Contact forces on a line: energy bounds for ABCD with masses 1 : 6 : 1 : 6

Particles on a continuous line, at zero total momentum, have H = Σpᵢ²/2mᵢ − Σgᵢⱼ δ(xᵢ − xⱼ), with ħ = 1, masses m_A = 1, m_B = 6, m_C = 1 and m_D = 6, and couplings g_AB = 4, g_AC = 2, g_AD = −1, g_BC = −1, g_BD = 2 and g_CD = 2. Bound the bottom E of the spectrum of ABCD, and test its stability.

Bounds given as decimals are rounded outwards (lower ones down, upper ones up), and decimal values of ε down. Percentages come from the printed numbers.

Pairs. If the kinetic energy is shared out as Σaᵢⱼpᵢⱼ², with pᵢⱼ conjugate to xᵢ − xⱼ, each attractive pair contributes at least −g²/4a. With μ the reduced mass, the naive a = 1/(6μ) drops the pairs' overall motion, and Hall and Post's a = (mᵢ + mⱼ)/(2μΣm) does not. Their optimized version also mixes spectators' momenta into each pᵢⱼ (particles are numbered alphabetically). Percentages are gaps to the best upper bound, relative to its size.
The attractive pairs AB, AC, BD and CD get a = (7/36, 1/3, 1/18, 7/36) and E ≥ −144/7 − 3 − 18 − 36/7 = −327/7 (239%), or a = (7/24, 1/7, 1/7, 7/24) and E ≥ −96/7 − 7 − 7 − 24/7 = −218/7 (126%). With p₁₂ = (p₁ − p₂)/2 − (9/34)p₃ − (76/187)p₄, p₁₃ = (p₁ − p₃)/2 + (4/21)p₂ + (137/924)p₄, p₂₄ = (p₂ − p₄)/2 + (16/67)p₁ − (7/134)p₃ and p₃₄ = (p₃ − p₄)/2 − (243/712)p₁ − (37/89)p₂, the shares can be a = (0.5304, 0.4177, 0.1586, 0.3651), rounded down, and E ≥ −18.98 (38%).

Orderings. Cut space into the orderings of the particles, and split each contact's g into shares y and y′ for the two orderings that meet there. In one ordering, give the particles numbers u that step up by y from left to right. Completing the squares |∂ᵢΨ + 2mᵢuᵢΨ|², with Σmu shifted to 0, absorbs those shares and leaves the energy ε = −2[Σmu² − (Σmu)²/Σm], so E ≥ min ε. One choice is y = g/2. Another is Barta's, 2mᵢuᵢ = −∂ᵢ ln ψ for ψ = exp(−Σκᵢⱼ|xᵢ − xⱼ|) with κ = μg, and then ε is ψ's local energy. Mirror images are counted together.
Here κ = 24/7 (AB), 1 (AC), −6/7 (AD), −6/7 (BC), 6 (BD) and 12/7 (CD).
ordering | ε for y = g/2 | 2mu from ψ | its ε
ABCD | −321/28 | −25/7, −12/7, −11/7, 48/7 | −577/49
ABDC | −160/7 | −25/7, −12/7, 24/7, 13/7 | −457/49
ACBD | −55/7 | −25/7, 1/7, −24/7, 48/7 | −79/7
ACDB | −145/7 | −25/7, 1/7, −36/7, 60/7 | −103/7
ADBC | −6 | −25/7, −60/7, 72/7, 13/7 | −1129/49
ADCB | −73/28 | −25/7, −60/7, 25/7, 60/7 | −25
BACD | −685/7 | −60/7, 23/7, −11/7, 48/7 | −817/49
BADC | −601/28 | −60/7, 23/7, 24/7, 13/7 | −697/49
BCAD | −1 | −60/7, −25/7, 37/7, 48/7 | −1489/49
BDAC | −55/7 | −60/7, 36/7, 11/7, 13/7 | −79/7
CABD | −265/7 | −13/7, −11/7, −24/7, 48/7 | −55/7
CBAD | −465/28 | −13/7, −72/7, 37/7, 48/7 | −199/7
Halving is limited by BACD, where u = (0, 2, 3, 4) and E ≥ −2[109 − 29²/14] = −685/7 (609%). Barta's choice is limited by BCAD, and gives E ≥ −1489/49 (120%).

Best shares. Maximizing min ε, with y + y′ ≥ g at each contact, is a convex problem, whose solution is rounded here. The last column compares its multipliers with the orderings' probabilities in the best one-term trial state, each rounded so that they add up to 1.
ordering | y | ε | probability
ABCD | 2.11, −0.62, 1.25 | −14.28 | 0.061 / 0.063
ABDC | 1.73, 0.72, 0.75 | −14.18 | 0.172 / 0.200
ACBD | 2.13, −0.38, 0.93 | −14.27 | 0.081 / 0.086
ACDB | 1.5, −0.07, 1.07 | −14.19 | 0.072 / 0.070
ADBC | 0.7, 1.28, 0.05 | −14.32 | 0.134 / 0.107
ADCB | 0.74, 2.07, −1.05 | −14.23 | 0.034 / 0.027
BACD | 1.89, −1.44, 0.92 | −14.15 | 0.029 / 0.027
BADC | 2.27, −1.4, 1.08 | −14.27 | 0.086 / 0.086
BCAD | −1.11, 3.44, −1.74 | −14.27 | 0.029 / 0.014
BDAC | 1.2, 0.4, 0.5 | −14.25 | 0.098 / 0.118
CABD | −0.13, 1.41, 0.8 | −14.30 | 0.117 / 0.145
CBAD | 0.11, 2.59, −1.7 | −14.21 | 0.087 / 0.057
So E ≥ −14.32, and with six decimals in y, E ≥ −14.25 (3.3%, 0.08 s).

Upper bounds. The state exp(−Σ c × gap between neighbours) is continuous if each rate c depends only on the two groups that the gap separates, and an ordering then has weight Π1/c, as does its mirror image.
Barta's ψ has c = 25/7 (A|BCD), 60/7 (B|ACD), 13/7 (C|ABD), 48/7 (D|ABC), 37/7 (AB|CD), 24/7 (AC|BD) and 85/7 (AD|BC), and the weighted mean of its ε gives E ≤ −13.29. Rates (3.7, 8.6, 2.2, 7, 5.9, 4.3, 11) give −13.62, and a sum of six such terms gives −13.80 (3.7 s).

Result. The same method bounds the fragments, whose energies are the break-up thresholds. For the whole cluster, −14.25 ≤ E ≤ −13.80. The thresholds obey E(ABD) ≥ −11.25, E(CD) + E(AB) ≥ −8.58, E(ABC) ≥ −7.70 and E(BD) + E(AC) ≥ −7.00, and the rest are no lower than the last, so ABCD is stable by at least 2.5.